Bosons with frustrated hopping on the triangular tube at fixed chemical potential: moment bootstrap

Each site of the infinite triangular tube (three legs, joined by a triangle of rungs at every step) holds any number of bosons, n = b†b. A site has 2 leg bonds and 2 rung bonds.
H = Σ_leg (b_i†b_j + h.c.) + 3 Σ_rung (b_i†b_j + h.c.) + 30 Σ n_i(n_i − 1) − 60 Σ n_i.
Bound e, the lowest energy per site over all particle numbers.

Bounds and proved ranges are rounded outwards (lower ends down, upper ends up). Gaps come from the rounded bounds.

For a first lower bound, dropping (b_i + b_j)†(b_i + b_j) ≥ 0 from every bond leaves 30n(n − 1) − 68n on each site. For n = 0, 1, 2, … this convex function starts 0, −68, −76, −24, 88, so e ≥ −76.

Trial states give the upper bounds −62.95 from a mean-field product with ⟨n⟩ = 1.53 and |⟨b⟩| = 0.83; −63.30 from a product of clusters of 3 sites; −63.01, −63.27, −63.40 and −63.44 from matrix-product states of bond dimension 2, 4, 8 and 12.

The bootstrap works with the moments of a large periodic lattice's ground state, which stays a ground state when averaged over the space group, complex conjugation and the global phase. Let 1 be a neighbour of site 0 across a leg bond and 2 be a neighbour across a rung bond, and average over the choices. Then
e = −60⟨n⟩ + 30⟨b†²b²⟩ + 2⟨b₀†b₁⟩ + 6⟨b₀†b₂⟩.
Minimizing this under constraints that the ground state obeys gives a lower bound. For any operators O, the matrix ⟨O†O′⟩ is positive (positivity), and ⟨[H, O]⟩ = 0 (stationarity). As no O can lower the energy, the matrix G(O, O′) = ½⟨O†[H, O′] + O′†[H, O]⟩ is positive too (stability). For example,
G(b, b) = 60⟨n⟩ − 60⟨b†²b²⟩ − 2⟨b₀†b₁⟩ − 6⟨b₀†b₂⟩
G(b†, b†) = −60 + 60⟨n⟩ + 60⟨b†²b²⟩ + 2⟨b₀†b₁⟩ + 6⟨b₀†b₂⟩
G(n, n) = −2⟨b₀†b₁⟩ − 6⟨b₀†b₂⟩
G(b², b²) = 60⟨b†²b²⟩ − 120⟨b†³b³⟩ − 4⟨b₀†²b₀b₁⟩ − 12⟨b₀†²b₀b₂⟩
G(b†b², b†b²) = −120⟨b†³b³⟩ − 60⟨b†⁴b⁴⟩ − 4⟨b₀†²b₀b₁⟩ − 12⟨b₀†²b₀b₂⟩ − 2⟨b₀†³b₀²b₁⟩ − 6⟨b₀†³b₀²b₂⟩
G(b†², b†²) = −120 + 480⟨n⟩ + 660⟨b†²b²⟩ + 120⟨b†³b³⟩ + 8⟨b₀†b₁⟩ + 24⟨b₀†b₂⟩ + 4⟨b₀†²b₀b₁⟩ + 12⟨b₀†²b₀b₂⟩
G(b, b†b²) = −60⟨b†³b³⟩ − 2⟨b₀†²b₀b₁⟩ − 6⟨b₀†²b₀b₂⟩

The first rung is positivity for the operators 1, b₀², b₀³, and b, b† and n on site 0 and its 4 neighbours. Later rungs add stationarity and stability, which grow with the moments in use, and these groups of operators with their adjoints (not counting any that the first rung has):
hops (8 operators): b_i†b_j, n_j on bonds at site 0
far (48 operators): b within five steps
two-step (24 operators): b_i†b_k for two-step paths that contain site 0, other than the hops
cubics (42 operators): b_i, n_i b_i, n_i b_j, b_i†b_j² on the hops' bonds
pairs (17 operators): b_i², b_i b_j there
quartics (25 operators): b_i†²b_i², b_i†²b_i b_j, n_i n_j there
integers: ⟨O†(n₀ − m)(n₀ − m − 1)O′⟩ is positive, for m = 0…3 and O of degree 2 or less
Each dual certificate is checked in interval arithmetic. Its residual is controlled by a priori bounds ⟨b†ᵏbᵏ⟩ ≤ 2.2, 2.5, 1.7, 0.44, … for k = 1, 2, …, which follow from G(bᵏ, bᵏ) ≥ 0.

Each row keeps the earlier constraints. Where there was a choice, the first column shows the gap that each candidate would leave, and the best was taken. Gaps to −63.44 are relative to the size of the best trial state's hopping energy, which is 4.03.
gap if added | added | moments | largest matrix | e ≥ | gap | seconds (other candidates excluded)
– | first rung | 11 | 6 | −75.21 | 292% | 0.03
– | stationarity and stability | 17 | 6 | −75.21 | 292% | 0.02
hops 148%, far 292%, two-step 212%, cubics 192%, pairs 292%, quartics 116%, integers 162% | quartics | 111 | 31 | −68.13 | 116% | 0.06
hops 41%, far 115%, two-step 80%, cubics 46%, pairs 115%, integers 87% | hops | 190 | 39 | −65.11 | 41% | 0.1
far 41%, two-step 33%, cubics 37%, pairs 41%, integers 35% | two-step | 360 | 63 | −64.77 | 33% | 0.5
far 33%, cubics 31%, pairs 33%, integers 25% | integers | 388 | 63 | −64.44 | 25% | 0.7
far 25%, cubics 24%, pairs 25% | cubics | 555 | 63 | −64.40 | 24% | 1
far 22%, pairs 24% | far | 920 | 63 | −64.34 | 22% | 4
– | pairs | 920 | 63 | −64.34 | 22% | 4
The last rung has 119 stationarity equations. Its gap is 67% without stability, 37% without quartics, 29% without integers, 29% without hops, 26% without two-step, 24% without cubics, 24% without far, 24% without stationarity and still 22% without pairs.

Some optimal moments of the first and last rungs follow. They are uncertified, and quantities at an optimum use their unrounded values. Extremizing a moment on the last rung, with the energy held below the best trial state's, proves a range for it. A dash marks a first-rung moment that isn't in e.
moment | first rung | last rung | proved range
⟨n⟩ | 1.58 | 1.57 | 1.30 to 1.83
⟨b†²b²⟩ | 0.92 | 1.15 | 0.62 to 1.67
⟨b₀†b₁⟩ | −1.58 | −0.82 | −0.97 to −0.24
⟨b₀†b₂⟩ | −0.79 | −0.52 | −0.57 to −0.33
⟨n₀n₁⟩ | – | 2.40 | 1.63 to 3.28
⟨b†³b³⟩ | – | 0.04 | 0.002 to 0.11
At the last optimum, G(b, b†b²)² ≤ G(b, b) G(b†b², b†b²) reads 2.90² ≤ 29.7 × 5.80. The density is strictly between 1 and 2, which excludes a Mott insulator of integer filling. In all, −64.34 ≤ e ≤ −63.44.

With stationarity, stability, quartics, hops and two-step added, at other chemical potentials:
coefficient of Σ n | e ≥ | trial state's e | ⟨n⟩
−30 | −30.611 | −30.582 | 0.986 to 1.003
−45 | −45.616 | −45.582 | 0.998 to 1.017
−75 | −92.34 | −91.60 | 1.82 to 2.02
−90 | −121.87 | −121.60 | 1.94 to 2.13